Is the CCSD density matrix that of any state? 1-azabutadiene (H₂CCHCHNH) with its H1–C1–C2–C3 dihedral at 100°, (6e, 6o)

The model geometry is planar Cs, with these bond lengths in Å: C1–C2 1.33; C2–C3 1.46; C3–N 1.26; C1–H1 1.08; C1–H2 1.08; C2–H3 1.08; C3–H4 1.09; N–H5 1.02. Angles: C3–C2–C1 123°, N–C3–C2 128°, H3–C2–C1 121°, H1–C1–C2 122°, H2–C1–C2 121°, H4–C3–C2 116°, H5–N–C3 114°. Dihedrals: N–C3–C2–C1 180°, C3–C2–C1–H1 180°, H5–N–C3–C2 0°. From there the two halves turn rigidly about C1–C2, until the dihedral H1–C1–C2–C3 is 100°. H is the Coulomb Hamiltonian of 6 electrons in the 6 natural orbitals of a singlet CASSCF/6-31G solution, with 12 inner orbitals kept full. This finite model is defined by its integrals in double precision, and its lower bounds say nothing about the continuum.

Orbitals (main atomic weights):
1: σ(C1–C2); C1 2p 35%, C2 2p 34%, C2 2s 15%
2: π(C2–C3, C3–N); C3 2p 47%, N 2p 42%
3: mixed; C1 2p 46%, C2 2p 36%
4: nonbonding; C1 2p 47%, C2 2p 34%
5: π*(C2–C3, C3–N); C3 2p 51%, N 2p 33%
6: σ*(C1–C2); C1/C2 2s 50%, C1 2p 24%

The determinant Φ with occupations |222000⟩ lies at −170.6997 hartree. E is H's lowest singlet eigenvalue, in millihartree (mEh) from there, and −E will be called the correlation energy. Which positivity conditions do the CCSD moments break, and does that take the CCSD energy below E?

Energy bounds are rounded outwards (lower ones down, upper ones up), and the Hartree–Fock, MP2, CCSD and CCSD(T) energies towards E. The bounds' gaps, and the percentages that follow, come from the printed numbers.

⟨H⟩ is linear in the one- and two-electron density matrices (the moments), so its minimum under conditions that every state obeys is a lower bound, here certified in interval arithmetic. The minimizing moments are called the optimum. With annihilators a, occupations n = a†a and their total N, ⟨B†B⟩ ≥ 0 for any linear combination B of monomials aa (D), a†a† (Q) or a†a (G). For aaa (T1) or a†aa (T2), the three-electron terms cancel in ⟨B†B + BB†⟩ ≥ 0. The moments are spin-invariant, and obey the sum rules ⟨X(N − 6)⟩ = ⟨XS_z⟩ = 0 for X = 1 or a†a.

Full CI (175 singlet functions) gives a state Ψ with the leading weights |222000⟩ 0.704, |220200⟩ 0.223, |211110⟩ 0.032, |202020⟩ 0.016, |200220⟩ 0.0066, |121101⟩ 0.0044. Ψ proves E ≤ −121.205 and is numerically exact, so a lower bound's gap to that is its own slack. MP2, CCSD (iterated from the CISD amplitudes) and CCSD(T) are floating-point values for the same H, on the restricted Hartree–Fock solution that Φ relaxes to. Its HOMO–LUMO gap is 0.33 hartree. In mEh from Φ, it lies at −0.824, MP2 at −59.390, CCSD at −121.333 and CCSD(T) at −122.040.

The CCSD moments are symmetrized matrix elements between its left (Λ) and right states. They obey the sum rules and give its energy, but since the two states differ, squares need not be positive. Like the optima, they are uncertified. In this selection, n with no arrow counts both spins, and S is an orbital's spin.
rounded mean of | Ψ | CCSD | DQG+T1+T2 | DQG
n₁ | 1.986 | 1.987 | 1.986 | 1.983
n₂ | 1.909 | 1.903 | 1.909 | 1.904
n₃ | 1.495 | 1.476 | 1.495 | 1.493
n₄ | 0.508 | 0.526 | 0.508 | 0.509
n₅ | 0.089 | 0.095 | 0.089 | 0.095
n₆ | 0.014 | 0.013 | 0.014 | 0.015
a†₄↑a†₄↓a₃↓a₃↑ | −0.409 | −0.412 | −0.409 | −0.412
a†₅↑a†₅↓a₂↓a₂↑ | −0.147 | −0.151 | −0.147 | −0.167
a†₆↑a†₆↓a₁↓a₁↑ | −0.062 | −0.062 | −0.062 | −0.070
S₄·S₅ | −0.021 | −0.026 | −0.021 | −0.019
S₂·S₃ | −0.020 | −0.024 | −0.020 | −0.017

An eigenvalue is the least value of a condition's mean square over B with coefficients of norm 1. For the CCSD moments:
condition | eigenvalue | its operator B
D | −0.0034 | 0.63 a₅↓a₅↑ − 0.50 a₅↓a₄↑ + 0.50 a₅↑a₄↓ − 0.22 a₄↓a₄↑ − 0.11 a₃↓a₃↑ + …
Q | −0.0035 | 0.55 a†₂↑a†₃↓ − 0.55 a†₂↓a†₃↑ − 0.49 a†₂↑a†₂↓ + 0.30 a†₃↑a†₃↓ + 0.15 a†₄↑a†₄↓ + …
G | −0.0034 | 0.57 a†₂↑a₄↑ + 0.57 a†₂↓a₄↓ − 0.34 a†₂↑a₅↑ − 0.34 a†₂↓a₅↓ + 0.17 a†₃↑a₄↑ + …
T1 | −0.0015 | 0.51 a₅↑a₄↓a₂↑ − 0.50 a₄↓a₄↑a₂↑ − 0.35 a₅↓a₄↑a₂↑ + 0.26 a₅↑a₃↓a₂↑ − 0.26 a₃↓a₃↑a₂↑ + …
T2 | −0.0078 | 0.51 a†₃↓a₄↓a₄↑ − 0.42 n₄↑a₃↑ − 0.42 n₄↓a₃↑ + 0.27 n₃↓a₃↑ − 0.24 n₅↓a₃↑ + …

CCSD violates D, for example on orbitals 2 [π(C2–C3, C3–N)], 4 [nonbonding] and 5 [π*(C2–C3, C3–N)]. Take B₁ = a₂↓a₂↑, B₂ = a₅↓a₅↑ and B₃ = a₅↓a₄↑.
rounded mean of | Ψ | CCSD
B₁†B₁ = n₂↑n₂↓ | 0.9367 | 0.9295
B₂†B₂ = n₅↑n₅↓ | 0.0256 | 0.0242
B₃†B₃ = n₄↑n₅↓ | 0.0234 | 0.0200
B₁†B₂ = a†₂↑a†₂↓a₅↓a₅↑ | −0.1466 | −0.1510
B₁†B₃ = a†₂↑a†₂↓a₅↓a₄↑ | −0.0378 | −0.0316
B₂†B₃ = n₅↓a†₅↑a₄↑ | 0.0101 | 0.0105
For B = B₁ + 6B₂ − 2B₃, the last column gives ⟨B†B⟩ = 0.9295 + 36×0.0242 + 4×0.0200 − 12×0.1510 + 4×0.0316 − 24×0.0105 = −0.0569, against 0.1015 in Ψ.

CCSD violates Q, for example on orbitals 3 [mixed] and 4 [nonbonding]. Take B₁ = a†₄↑a†₄↓ and B₂ = a†₃↑a†₃↓.
rounded mean of | Ψ | CCSD
B₁†B₁ = (1−n₄↑)(1−n₄↓) = 1 − n₄↑ − n₄↓ + n₄↑n₄↓ | 0.7253 | 0.7118
B₂†B₂ = (1−n₃↑)(1−n₃↓) = 1 − n₃↑ − n₃↓ + n₃↑n₃↓ | 0.2325 | 0.2373
B₁†B₂ = a₄↓a₄↑a†₃↑a†₃↓ = a†₃↑a†₃↓a₄↓a₄↑ | −0.4087 | −0.4124
In the last column the cross term's size exceeds the Cauchy–Schwarz limit √(0.7118×0.2373) = 0.4110. For B = 3B₁ + 5B₂, ⟨B†B⟩ = 9×0.7118 + 25×0.2373 − 30×0.4124 = −0.0333, against 0.0792 in Ψ.

CCSD violates G, for example on orbitals 2 [π(C2–C3, C3–N)], 3 [mixed], 4 [nonbonding] and 5 [π*(C2–C3, C3–N)]. Take B₁ = a†₄↑a₂↑, B₂ = a†₄↓a₂↓ and B₃ = a†₃↑a₅↑.
rounded mean of | Ψ | CCSD
B₁†B₁ = n₂↑(1−n₄↑) = n₂↑ − n₂↑n₄↑ | 0.7236 | 0.7080
B₂†B₂ = n₂↓(1−n₄↓) = n₂↓ − n₂↓n₄↓ | 0.7236 | 0.7080
B₃†B₃ = (1−n₃↑)n₅↑ = n₅↑ − n₃↑n₅↑ | 0.0219 | 0.0181
B₁†B₂ = a†₂↑a₄↑a†₄↓a₂↓ = −a†₂↑a†₄↓a₄↑a₂↓ | 0.0096 | 0.0128
B₁†B₃ = a†₂↑a₄↑a†₃↑a₅↑ = a†₂↑a†₃↑a₅↑a₄↑ | −0.0417 | −0.0479
B₂†B₃ = a†₂↓a₄↓a†₃↑a₅↑ = a†₂↓a†₃↑a₅↑a₄↓ | −0.0950 | −0.1063
For B = B₁ + 2B₂ + 13B₃, the last column gives ⟨B†B⟩ = 0.7080 + 4×0.7080 + 169×0.0181 + 4×0.0128 − 26×0.0479 − 52×0.1063 = −0.1229, against 1.3333 in Ψ.

CCSD violates T1, for example on orbitals 2 [π(C2–C3, C3–N)], 3 [mixed], 4 [nonbonding] and 5 [π*(C2–C3, C3–N)]. Take B₁ = a₃↓a₃↑a₂↑, B₂ = a₄↓a₄↑a₂↑, B₃ = a₅↓a₄↑a₂↑ and B₄ = a₅↓a₅↑a₂↑ (braces are anticommutators).
rounded mean of | Ψ | CCSD
{B₁†, B₁} = n₂↑n₃↑n₃↓ + (1−n₂↑)(1−n₃↑)(1−n₃↓) = 1 − n₂↑ − n₃↑ − n₃↓ + n₂↑n₃↑ + n₂↑n₃↓ + n₃↑n₃↓ | 0.71347 | 0.68726
{B₂†, B₂} = n₂↑n₄↑n₄↓ + (1−n₂↑)(1−n₄↑)(1−n₄↓) | 0.24207 | 0.26041
{B₃†, B₃} = n₂↑n₄↑n₅↓ + (1−n₂↑)(1−n₄↑)(1−n₅↓) | 0.00889 | 0.01019
{B₄†, B₄} = n₂↑n₅↑n₅↓ + (1−n₂↑)(1−n₅↑)(1−n₅↓) | 0.00248 | 0.00152
{B₁†, B₂} = [n₂↑ + (1−n₂↑)]a†₃↑a†₃↓a₄↓a₄↑ = a†₃↑a†₃↓a₄↓a₄↑ | −0.40865 | −0.41244
{B₁†, B₃} = [n₂↑ + (1−n₂↑)]a†₃↑a†₃↓a₅↓a₄↑ = a†₃↑a†₃↓a₅↓a₄↑ | 0.01723 | 0.00854
{B₁†, B₄} = [n₂↑ + (1−n₂↑)]a†₃↑a†₃↓a₅↓a₅↑ = a†₃↑a†₃↓a₅↓a₅↑ | −0.01731 | −0.01388
{B₂†, B₃} = [n₂↑n₄↑ − (1−n₂↑)(1−n₄↑)]a†₄↓a₅↓ = −(1 − n₂↑ − n₄↑)a†₄↓a₅↓ | −0.01595 | −0.01203
{B₂†, B₄} = [n₂↑ + (1−n₂↑)]a†₄↑a†₄↓a₅↓a₅↑ = a†₄↑a†₄↓a₅↓a₅↑ | 0.01061 | 0.01111
{B₃†, B₄} = [n₂↑n₅↓ − (1−n₂↑)(1−n₅↓)]a†₄↑a₅↑ = −(1 − n₂↑ − n₅↓)a†₄↑a₅↑ | 0.00139 | 0.00113
For B = B₁ + 2B₂ + 2B₃ − 5B₄, the last column gives ⟨B†B + BB†⟩ = 0.68726 + 4×0.26041 + 4×0.01019 + 25×0.00152 − 4×0.41244 + 4×0.00854 + 10×0.01388 − 8×0.01203 − 20×0.01111 − 20×0.00113 = −0.01018, against 0.01913 in Ψ.

CCSD violates T2, for example on orbitals 2 [π(C2–C3, C3–N)], 3 [mixed], 4 [nonbonding] and 5 [π*(C2–C3, C3–N)]. Take B₁ = a†₄↓a₃↑a₂↑, B₂ = a†₃↓a₄↑a₂↑, B₃ = a†₃↓a₅↑a₃↑ and B₄ = a†₃↓a₅↑a₂↑.
rounded mean of | Ψ | CCSD
{B₁†, B₁} = n₂↑n₃↑(1−n₄↓) + (1−n₂↑)(1−n₃↑)n₄↓ = n₄↓ + n₂↑n₃↑ − n₂↑n₄↓ − n₃↑n₄↓ | 0.71481 | 0.68855
{B₂†, B₂} = n₂↑(1−n₃↓)n₄↑ + (1−n₂↑)n₃↓(1−n₄↑) | 0.24411 | 0.26247
{B₃†, B₃} = n₃↑(1−n₃↓)n₅↑ + (1−n₃↑)n₃↓(1−n₅↑) | 0.01027 | 0.01173
{B₄†, B₄} = n₂↑(1−n₃↓)n₅↑ + (1−n₂↑)n₃↓(1−n₅↑) | 0.00350 | 0.00245
{B₁†, B₂} = −[n₂↑ + (1−n₂↑)]a†₃↑a†₃↓a₄↓a₄↑ = −a†₃↑a†₃↓a₄↓a₄↑ | 0.40865 | 0.41244
{B₁†, B₃} = −[n₃↑ + (1−n₃↑)]a†₂↑a†₃↓a₅↑a₄↓ = −a†₂↑a†₃↓a₅↑a₄↓ | −0.05331 | −0.05835
{B₁†, B₄} = [n₂↑ + (1−n₂↑)]a†₃↑a†₃↓a₅↑a₄↓ = a†₃↑a†₃↓a₅↑a₄↓ | −0.01723 | −0.00854
{B₂†, B₃} = [(1−n₃↓) + n₃↓]a†₂↑a†₄↑a₅↑a₃↑ = a†₂↑a†₄↑a₅↑a₃↑ | −0.03360 | −0.04174
{B₂†, B₄} = [n₂↑(1−n₃↓) − (1−n₂↑)n₃↓]a†₄↑a₅↑ = (n₂↑ − n₃↓)a†₄↑a₅↑ | −0.01480 | −0.01114
{B₃†, B₄} = [(1−n₃↓)n₅↑ − n₃↓(1−n₅↑)]a†₃↑a₂↑ = −(n₃↓ − n₅↑)a†₃↑a₂↑ | 0.00188 | 0.00205
For B = 3B₁ − 6B₂ − 4B₃ − 12B₄, the last column gives ⟨B†B + BB†⟩ = 9×0.68855 + 36×0.26247 + 16×0.01173 + 144×0.00245 − 36×0.41244 + 24×0.05835 + 72×0.00854 − 48×0.04174 − 144×0.01114 + 96×0.00205 = −0.05709, against 0.13465 in Ψ.

The lower bounds L are:
conditions | L | gap over −E | seconds
DQ | −271.046 | 124% | 0.09
DQG | −127.963 | 5.6% | 0.2
DQG+T1 | −121.933 | 0.60% | 0.4
DQG+T1+T2 | −121.255 | 0.041% | 2.2
Each comes with an identity ⟨H⟩ − L = a sum of squares, which holds for any moments that obey the sum rules. Split by condition, the certificates found give, in mEh:
certificate | moments | D | Q | G | T1 | T2 | rounding | ⟨H⟩ − L
DQ | Ψ | 81.419 | 68.421 | – | – | – | 0.001 | 149.841
DQ | CCSD | 80.511 | 69.202 | – | – | – | 0.000 | 149.713
DQG | Ψ | 1.548 | 0.689 | 4.520 | – | – | 0.001 | 6.758
DQG | CCSD | 1.295 | 0.462 | 4.872 | – | – | 0.001 | 6.630
DQG+T1 | Ψ | 0.084 | 0.034 | 0.210 | 0.398 | – | 0.002 | 0.728
DQG+T1 | CCSD | −0.165 | −0.131 | 0.309 | 0.587 | – | 0.000 | 0.600
DQG+T1+T2 | Ψ | 0.001 | 0.002 | 0.012 | 0.006 | 0.027 | 0.002 | 0.050
DQG+T1+T2 | CCSD | −0.045 | −0.068 | 0.076 | 0.103 | −0.145 | 0.001 | −0.078

Only DQG+T1+T2 shows that CCSD is below E, and puts it at least 0.078 mEh below (about 0.064% of −E). The most negative term of the DQG+T1+T2 certificate is from T2. DQG+T1 already shows that CCSD(T) is below E, and DQG+T1+T2 puts it at least 0.785 mEh below (about 0.65% of −E). MP2 is at least 61.815 mEh above E (about 51% of −E).